Lower bounds from smaller clusters, for charges (+2, +2, −1, −2) of masses (10, 10, 1, 1) in a plane

Four point charges move in a continuous plane, with H = Σ pᵢ²/2mᵢ + Σᵢ<ⱼ qᵢqⱼ/rᵢⱼ and ħ = 1. Particles 1 to 4 have charges +2, +2, −1, −2 and masses 10, 10, 1, 1. E is the bottom of the spectrum, at zero total momentum, with identical particles symmetric in space. Labels such as 13 name groups of particles. Bound E by splitting H.

Bounds are rounded outwards (lower ones down, upper ones up). Gaps, and percentages of them, come from the printed numbers.

If H is split into pieces, E is at least the sum of their ground energies. An attraction −g/r with kinetic energy νk²/2, where the momentum k is conjugate to the separation, has the ground energy −2g²/ν. An isolated pair has ν = 1/mᵢ + 1/mⱼ:
attracting pairs | g | ν | energy alone
13, 23 | 2 | 1.1 | −80/11
14, 24 | 4 | 1.1 | −29.09

Drop the repulsions (12, 34) and divide each particle's kinetic energy equally among its attractions. Rounded down, the pairs get ν₁₃ = ν₁₄ = ν₂₃ = ν₂₄ = 0.55, so E ≥ −2[2 × 4/0.55 + 2 × 16/0.55] ≥ −145.46. Better, particle 1 gives all to 14; 2 gives all to 24; 3 gives 0.5 to 13 and 0.5 to 23; 4 gives 0.5 to 14 and 0.5 to 24. Then ν₁₃ = ν₂₃ = 0.5; ν₁₄ = ν₂₄ = 0.6, and E ≥ −2[2 × 4/0.5 + 2 × 16/0.6] ≥ −138.67.

At zero total momentum p₁ can be eliminated, and any combination Σcₙpₙ with cⱼ − cᵢ = 1 (and c₁ = 0) is conjugate to the separation of i and j. A semidefinite program picks
k₁₃ = 0.14p₂ + p₃ + 0.08p₄, ν₁₃ = 0.602
k₁₄ = 0.34p₂ + 0.2p₃ + p₄, ν₁₄ = 0.761
k₂₃ = −0.14p₂ + 0.86p₃ − 0.06p₄, ν₂₃ = 0.602
k₂₄ = −0.34p₂ − 0.14p₃ + 0.66p₄, ν₂₄ = 0.761
To three decimals, Σνk² is 0.2p₂² + 1.093p₃² + 1.099p₄² + 0.2p₂·p₃ + 0.2p₂·p₄ + 0.198p₃·p₄, and twice the kinetic energy is 0.2p₂² + 1.1p₃² + 1.1p₄² + 0.2p₂·p₃ + 0.2p₂·p₄ + 0.2p₃·p₄. Unrounded, the latter minus the former is positive semidefinite. So E ≥ −2[2 × 4/0.602 + 2 × 16/0.761] ≥ −110.68.

A triple can also keep part of a repulsion. Each takes a positive part of the kinetic form, which fixes its three ν (rounded here, with their shares of the isolated values; the rest of each is spent in triples that lack that pair). Its energy is at least inf (hφ)/φ for its Hamiltonian h and any φ > 0 (Barta). Here log φ is a polynomial of 255 terms in compactified distances, and Bernstein expansions verify the infimum. With optimized shares:
134 (and likewise 234): potential −1.08/r₁₃ − 0.64/r₁₄ + 1/r₃₄, with ν₁₃ = 0.3652 (33%), ν₁₄ = 0.1417 (13%), ν₃₄ = 0.1646 (8.2%). Its pair 13 alone would have −6.388, and the triple is above −6.490.
123: potential −0.92/r₁₃ − 0.92/r₂₃ + 0.4/r₁₂, with ν₁₃ = 0.5504 (50%), ν₂₃ = 0.5504 (50%), ν₁₂ = 0.0106 (5.3%). Its pair 13 alone would have −3.076, and the triple is above −6.191.
124: potential −3.36/r₁₄ − 3.36/r₂₄ + 3.6/r₁₂, with ν₁₄ = 0.9311 (85%), ν₂₄ = 0.9311 (85%), ν₁₂ = 0.0699 (35%). Its pair 14 alone would have −24.25, and the triple is above −29.576.
So E ≥ −2 × 6.490 − 6.191 − 29.576 ≥ −48.75.

From above, 200 correlated Gaussians give E ≤ −43.11, in ball arithmetic. Relative to that energy:
pieces | E ≥ | gap | seconds
pairs, equal shares | −145.46 | 237% | –
pairs, tuned shares | −138.67 | 222% | –
pairs, mixed momenta | −110.68 | 157% | 0.02
triples | −48.75 | 13% | 100
Thus −48.75 ≤ E ≤ −43.11, from the row for triples. Triples close 92% of the gap that pairs leave.

The rest is uncertified. The triples' own trial energies add up to −48.33, so up to about 7.4% of their gap comes from bounding them, and the rest from the splitting. With the repulsions dropped, the best triples would give about −104. In the Gaussian state the repulsion is 22.3 (12) and 10.0 (34), or 48% of the pairs' gap of 67.57. Each triple's mean in that state exceeds its bound. The last column is the loss, relative to |E|, of the best splitting without that triple and its copies.
triple | mean | excess, over all copies | loss without it
134 (×2) | −4.354 | 4.272 | 17%
123 | −5.557 | 0.634 | 2.6%
124 | −28.855 | 0.721 | 85%

The relaxations' optimal ⟨1/r⟩, beside the Gaussian state's:
pairs | coupling | pairs' optimum | triples' optimum | Gaussians
12 | +4 | dropped | 5.2 | 5.57
13, 23 | −2 | 13.3 | 7.8 | 6.44
14, 24 | −4 | 21.0 | 12 | 11.6
34 | +2 | dropped | 3.1 | 5.01